Binary alloy on the honeycomb lattice, with V₁, V₂, V₄ and V₅

The infinite honeycomb lattice consists of the integer points (x, y) with x − y not divisible by 3, with metric R² = x² + xy + y². Each site has an occupation n = 0 or 1, and H = Σ V nᵢnⱼ, counting each pair once, with couplings labelled by symmetry class. A solute atom has n = 1, and a host atom n = 0.

class | R² | example | pairs per site
1 | 1 | (1,0) to (0,1) | 3/2
2 | 3 | (2,0) to (0,1) | 3
4 | 7 | (−2,0) to (0,1) | 3
5 | 9 | (−2,0) to (1,0) | 3

Bound the least energy per site E₀ at each concentration θ from 0 to 1/2, for (V₁, V₂, V₄, V₅) = (−10, 8, −11, 5), (12, 4, 1, −1), (5, 1, 1, −1), (20, 9, −15, 15) and (4, −1, 1, 1).

With spatial averages θ = ⟨n⟩ and P = ⟨nᵢnⱼ⟩, the energy per site is E = (3/2)V₁P₁ + 3V₂P₂ + 3V₄P₄ + 3V₅P₅. An inequality that holds in every state of a small cluster can be averaged over all the cluster's symmetry images. That makes it a linear constraint on these moments in any configuration, periodic or not. Below, a, b, c, … are the values on a cluster's sites, in order, and brackets give the classes of their pairs. Coexisting domains of two structures attain the chord between their points (θ, E). Kanamori's method proves a chord to be E₀ by writing E minus the chord as a sum of nonnegative terms.

For (−10, 8, −11, 5), E = −15P₁ + 24P₂ − 33P₄ + 15P₅. A search of periodic cells suggests these structures, with moments (θ, P₁, P₂, P₄, P₅):
I: the pure host; (0, 0, 0, 0, 0); E = 0
II: solute atoms only at (2,−3), (2,−2), (4,−1), (1,0), (0,1), (5,1), (6,1), (−3,2), (−2,2), (3,2), (2,3), (−1,4), (1,5), (1,6), with periods (5,5), (−5,10) (50-site 5×5 cell); (7/25, 2/25, 1/25, 4/25, 0); E = −138/25
III: solute atoms only where x − y ≡ 1, 2 mod 6 (4-site cell); (1/2, 1/3, 1/6, 1/3, 1/6); E = −19/2

On the triangle a (1,0), b (3,1), c (0,2) [ac in class 2; ab, bc in 4], the integer N = a−b+c has ⟨N⟩ = θ and ⟨N²⟩ = 3θ + 2P₂ − 4P₄, so N(N−1) ≥ 0 gives L₁ = θ + P₂ − 2P₄ ≥ 0.
On the 4-site cluster a (0,−1), b (1,0), c (2,0), d (−1,1) [bc in 1; ab, ad, bd in 2; ac, cd in 4], N = a+b−c+d has ⟨N⟩ = 2θ and ⟨N²⟩ = 4θ − 2P₁ + 6P₂ − 4P₄, so N(N−1) ≥ 0 gives L₂ = θ − P₁ + 3P₂ − 2P₄ ≥ 0.
On a (1,0), b (2,0), c (0,1), d (3,1), e (1,3), add these lines, whose means follow the arrows:
  a + e → 2θ
  −(ab + ac) → −2P₁
  bc + bd → 2P₂
  −(ad + be + ce) → −3P₄
  ae + cd → 2P₅
Over 2⁵ states the least sum is 0, so L₃ = 2θ − 2P₁ + 2P₂ − 3P₄ + 2P₅ ≥ 0.
Chord I–II is exact, as E + (138/7)θ = (33/7)L₁ + (15/7)L₂ + (45/7)L₃ + (15/7)P₅ ≥ 0.
On the centred triangle a (−1,0), b (2,0), c (0,1), d (−1,3) [ac, bc, cd in 2; ab, ad, bd in 5], N = a+b+c+d has ⟨N⟩ = 4θ and ⟨N²⟩ = 4θ + 6P₂ + 6P₅, so (N−1)(N−2) ≥ 0 gives L₄ = 1 − 4θ + 3P₂ + 3P₅ ≥ 0.
Chord II–III is exact, as E − (−(199/11)θ − 5/11) = (54/11)L₁ + (15/11)L₂ + (75/11)L₃ + (5/11)L₄ ≥ 0.

The formation energies E + 9θ are −3 (II) and −5 (III). A linear program at fixed θ also bounds E₀, starting from the range that the one-site moment leaves each term alone (Fréchet's inequalities). The table gives its bound at the θ of II and III as larger clusters are admitted, and the worst gap there, relative to the 29/4 by which III beats a random arrangement with the same θ, which has E = −9/4.

θ | 7/25 | 1/2 | gap
each term alone (Fréchet) | −336/25 | −24 | 200%
plus L on ≤ 3 sites | −441/50 | −63/4 | 86%
plus L on ≤ 4 sites | −777/100 | −53/4 | 52%
plus L on ≤ 5 sites | −138/25 | −19/2 | 0

For (12, 4, 1, −1), E = 18P₁ + 12P₂ + 3P₄ − 3P₅. The candidates are:
I: θ = 0, E = 0
IV: solute atoms only at (0,1), with periods (3,0), (0,3) (6-site √3×√3 cell); (1/6, 0, 0, 0, 1/6); E = −1/2
V: solute atoms only at (0,1), (2,1), with periods (2,2), (−2,4) (8-site 2×2 cell); (1/4, 0, 0, 0, 0); E = 0
VI: solute atoms only at (2,0), (0,1), with periods (3,0), (0,3) (6-site √3×√3 cell); (1/3, 0, 1/6, 0, 1/3); E = 1
VII: solute atoms only where x − y ≡ 2 mod 3 (2-site cell); (1/2, 0, 1/2, 0, 1/2); E = 9/2

On (−2,0), (1,0) [in class 5], L₅ = ⟨b(1−a)⟩ = θ − P₅ ≥ 0.
Chord I–IV is exact, as E + 3θ = 3L₅ + 18P₁ + 12P₂ + 3P₄ ≥ 0.
On a (1,0), b (2,0), c (−1,1), d (0,1), e (2,1), f (0,2), g (1,2), add:
  2e − (a + b + c + d + f + g) → −4θ
  3cd + ab + ad + df + fg → 7P₁
  ac + af + bd + bg + cf + dg → 6P₂
  bc + cg → 2P₄
  −2ce → −2P₅
  ag + bf − 2de → 0, in a further class 3, with R² = 4
Over 2⁷ states the least sum is −1, so L₆ = 1 − 4θ + 7P₁ + 6P₂ + 2P₄ − 2P₅ ≥ 0.
Chord IV–V is exact, as E − (6θ − 3/2) = (3/2)L₆ + (15/2)P₁ + 3P₂ ≥ 0.
On a (−1,0), b (1,0), c (2,0), d (−1,1), e (0,1), f (0,2), add:
  −(b + d + e + f) → −4θ
  ad + bc + be + de + ef → 5P₁
  ae + bd + bf + df → 4P₂
  af → P₄
  −ac → −P₅
Over 2⁶ states the least sum is −1, so L₇ = 1 − 4θ + 5P₁ + 4P₂ + P₄ − P₅ ≥ 0.
Chord V–VI is exact, as E − (12θ − 3) = 3L₇ + 3P₁ ≥ 0.
On the parallelogram a (1,0), b (2,0), c (−1,1), d (0,1) [ab, ad, cd in 1; ac, bd in 2; bc in 4], N = a+b+c+d has ⟨N⟩ = 4θ and ⟨N²⟩ = 4θ + 6P₁ + 4P₂ + 2P₄, so (N−1)(N−2) ≥ 0 gives L₈ = 1 − 4θ + 3P₁ + 2P₂ + P₄ ≥ 0.
On the sites of L₆, add:
  e − 2(a + b + d + f + g) → −9θ
  3cd + ab + ad + be + df + eg + fg → 9P₁
  ae + af + bd + bg + dg + ef → 6P₂
  −3ce → −3P₅
  ag + bf − 2de → 0, in class 3
Over 2⁷ states the least sum is −3, so L₉ = 1 − 3θ + 3P₁ + 2P₂ − P₅ ≥ 0.
Chord VI–VII is exact, as E − (21θ − 6) = 3L₈ + 3L₉ ≥ 0.
The formation energies E − 30θ are −11/2 (IV), −15/2 (V), −9 (VI) and −21/2 (VII). At θ = 1/2 the linear program's bound, with Fréchet's inequalities always kept, drops from 9/2 to 19/6 without L₈ and 33/10 without L₉. No other single L matters there.

For (5, 1, 1, −1), E = (15/2)P₁ + 3P₂ + 3P₄ − 3P₅. The candidates are:
I: θ = 0, E = 0
IV: θ = 1/6, E = −1/2
VI: θ = 1/3, E = −1/2
VII: θ = 1/2, E = 0

Chord I–IV is exact, as E + 3θ = 3L₅ + (15/2)P₁ + 3P₂ + 3P₄ ≥ 0.
Chord IV–VI is exact, as E + 1/2 = 2L₅ + (1/2)L₆ + 4P₁ + 2P₄ ≥ 0.
Chord VI–VII is exact, as E − (3θ − 3/2) = (3/2)L₅ + (3/2)L₉ + 3P₁ + 3P₄ ≥ 0.
The formation energies E − (21/2)θ are −9/4 (IV), −4 (VI) and −21/4 (VII).

For (20, 9, −15, 15), E = 30P₁ + 27P₂ − 45P₄ + 45P₅. The candidates are:
I: θ = 0, E = 0
VIII: solute atoms only where 4x − y ≡ 1, 8 mod 18 (12-site cell); (1/6, 0, 0, 1/12, 0); E = −15/4
IX: solute atoms only where x − y ≡ 1, 5 mod 9 (6-site cell); (1/3, 0, 1/9, 2/9, 0); E = −7
X: solute atoms only where 4x − y ≡ 1, 2, 4, 8, 11, 13 mod 18 (12-site cell); (1/2, 1/6, 2/9, 13/36, 1/6); E = 9/4

Chord I–VIII is exact, as E + (45/2)θ = (45/2)L₁ + 30P₁ + (9/2)P₂ + 45P₅ ≥ 0.
On a (0,−1), b (1,−1), c (−1,0), d (1,0), e (2,0), f (−1,1), g (0,1), k (0,2), add:
  3(e + k) − 2(a + b + c + d + f + g) → −6θ
  2(ab + ac + bd + cf + dg + fg) → 12P₁
  5(af + bc) + 3(be + fk) + 2(ad + bg + cg + df) → 24P₂
  −3(ae + bk + ck + ef) → −12P₄
  3(ak + ce) → 6P₅
  2(ag + bf + cd) − 6ek → 0, in class 3
Over 2⁸ states the least sum is −2, so L₁₀ = 1 − 3θ + 6P₁ + 12P₂ − 6P₄ + 3P₅ ≥ 0.
Chord VIII–IX is exact, as E − (−(39/2)θ − 1/2) = 21L₁ + (1/2)L₁₀ + 27P₁ + (87/2)P₅ ≥ 0.
On (0,1), (3,1), (0,4) [all pairs in class 5], (a+b+c−1)(a+b+c−2) ≥ 0 gives L₁₁ = 1 − 3θ + 3P₅ ≥ 0.
On a (1,−1), b (−1,0), c (1,0), d (2,0), e (0,2) [ac, cd in 1; ab, ad, ce in 2; bc, de in 3; ae, be in 4; bd in 5], N = a+b+c+d−e has ⟨N⟩ = 3θ and ⟨N²⟩ = 5θ + 4P₁ + 2P₂ − 4P₄ + 2P₅, so (N−1)(N−2) ≥ 0 gives L₁₂ = 1 − 2θ + 2P₁ + P₂ − 2P₄ + P₅ ≥ 0.
On a (1,−3), b (2,−2), c (3,−2), d (0,−1), e (1,−1), f (3,−1), g (−1,0), k (1,0), l (2,0), m (4,0), o (−1,1), p (0,1), r (2,1), s (0,2), t (1,2), u (−2,3), add:
  a + m + u − 4(b + d + f + o + r + s) − 5(e + l + p) − 12k → −48θ
  5(ek + kl + kp) + 2(bc + cf + dg + go + rt + st) + be + de + fl + lr + op + ps → 33P₁
  4(bf + do + rs) + 3(el + ep + lp) + 2(bd + ce + cl + eg + fr + gp + lt + os + pt) + ab + ad + bk + dk + fk + fm + ko + kr + ks + mr + ou + su → 51P₂
  −2(ac + ag + cm + gu + mt + tu) − 3(bg + bp + cd + cr + dl + er + es + fp + ft + gs + lo + ot) → −48P₄
  2(bo + br + cp + df + ds + et + fs + gl + or) + ak + km + ku → 21P₅
  ae + ck + gk + kt + lm + pu − (bl + dp + ef + eo + ls + pr) → 0, in class 3
  2(bs + dr + fo) − (af + ao + bm + du + ms + ru) → 0, in a further class 6, with R² = 12
Over 2¹⁶ states the least sum is −21, so L₁₃ = 7 − 16θ + 11P₁ + 17P₂ − 16P₄ + 7P₅ ≥ 0.
Chord IX–X is exact, as E − ((111/2)θ − 51/2) = (25/4)L₁ + (39/4)L₁₁ + (49/4)L₁₂ + (1/2)L₁₃ ≥ 0.
The formation energies E − 57θ are −53/4 (VIII), −26 (IX) and −105/4 (X). At θ = 1/3 the linear program's bound drops from −7 to −129/17 without L₁. No other single L matters there.

For (4, −1, 1, 1), E = 6P₁ − 3P₂ + 3P₄ + 3P₅. The candidates are:
I: θ = 0, E = 0
XI: solute atoms only where x − y ≡ 1, 4, 11, 14 mod 21 (14-site cell); (2/7, 0, 4/21, 0, 2/21); E = −2/7
VII: θ = 1/2, E = 0

On the sites of L₄, N = a+b−c+d has ⟨N⟩ = 2θ and ⟨N²⟩ = 4θ − 6P₂ + 6P₅, so N(N−1) ≥ 0 gives L₁₄ = θ − 3P₂ + 3P₅ ≥ 0.
Chord I–XI is exact, as E + θ = L₁₄ + 6P₁ + 3P₄ ≥ 0.
On (−1,0), (2,0), (0,1) [ac, bc in 2; ab in 5], (a+b−c)(a+b−c−1) ≥ 0 gives L₁₅ = θ − 2P₂ + P₅ ≥ 0.
On a (0,−1), b (−2,0), c (1,0), d (0,1) [cd in 1; ab, ac in 2; ad in 3; bd in 4; bc in 5], N = b+c+d−a has ⟨N⟩ = 2θ and ⟨N²⟩ = 4θ + 2P₁ − 4P₂ + 2P₄ + 2P₅ − 2P₃, so N(N−1) ≥ 0 gives θ + P₁ − 2P₂ + P₄ + P₅ − P₃ ≥ 0. On a (0,−2), b (−2,0), c (1,0), d (0,1) [cd in 1; ab in 3; ac, bd in 4; ad, bc in 5], N = a+b+c+d has ⟨N⟩ = 4θ and ⟨N²⟩ = 4θ + 2P₁ + 4P₄ + 4P₅ + 2P₃, so (N−1)(N−2) ≥ 0 gives 1 − 4θ + P₁ + 2P₄ + 2P₅ + P₃ ≥ 0. Adding these two cancels P₃ and leaves L₁₆ = 1 − 3θ + 2P₁ − 2P₂ + 3P₄ + 3P₅ ≥ 0.
On a cluster of 18 sites, optimized weights (not listed), checked on all 2¹⁸ states, give L₁₇ = 4 − 7θ + 7P₁ − 21P₂ + 14P₄ + 21P₅ ≥ 0.
Chord XI–VII is not proved: E − ((4/3)θ − 29/42) = (1/2)L₁₅ + (1/2)L₁₆ + (1/21)L₁₇ + (14/3)P₁ + (5/6)P₄ ≥ 0 falls 1/42 short, at moments (5/14, 0, 2/7, 0, 3/14) for which no structure was found.
The formation energies E − 9θ are −20/7 (XI) and −9/2 (VII).

The searches whose results were kept took 2 s.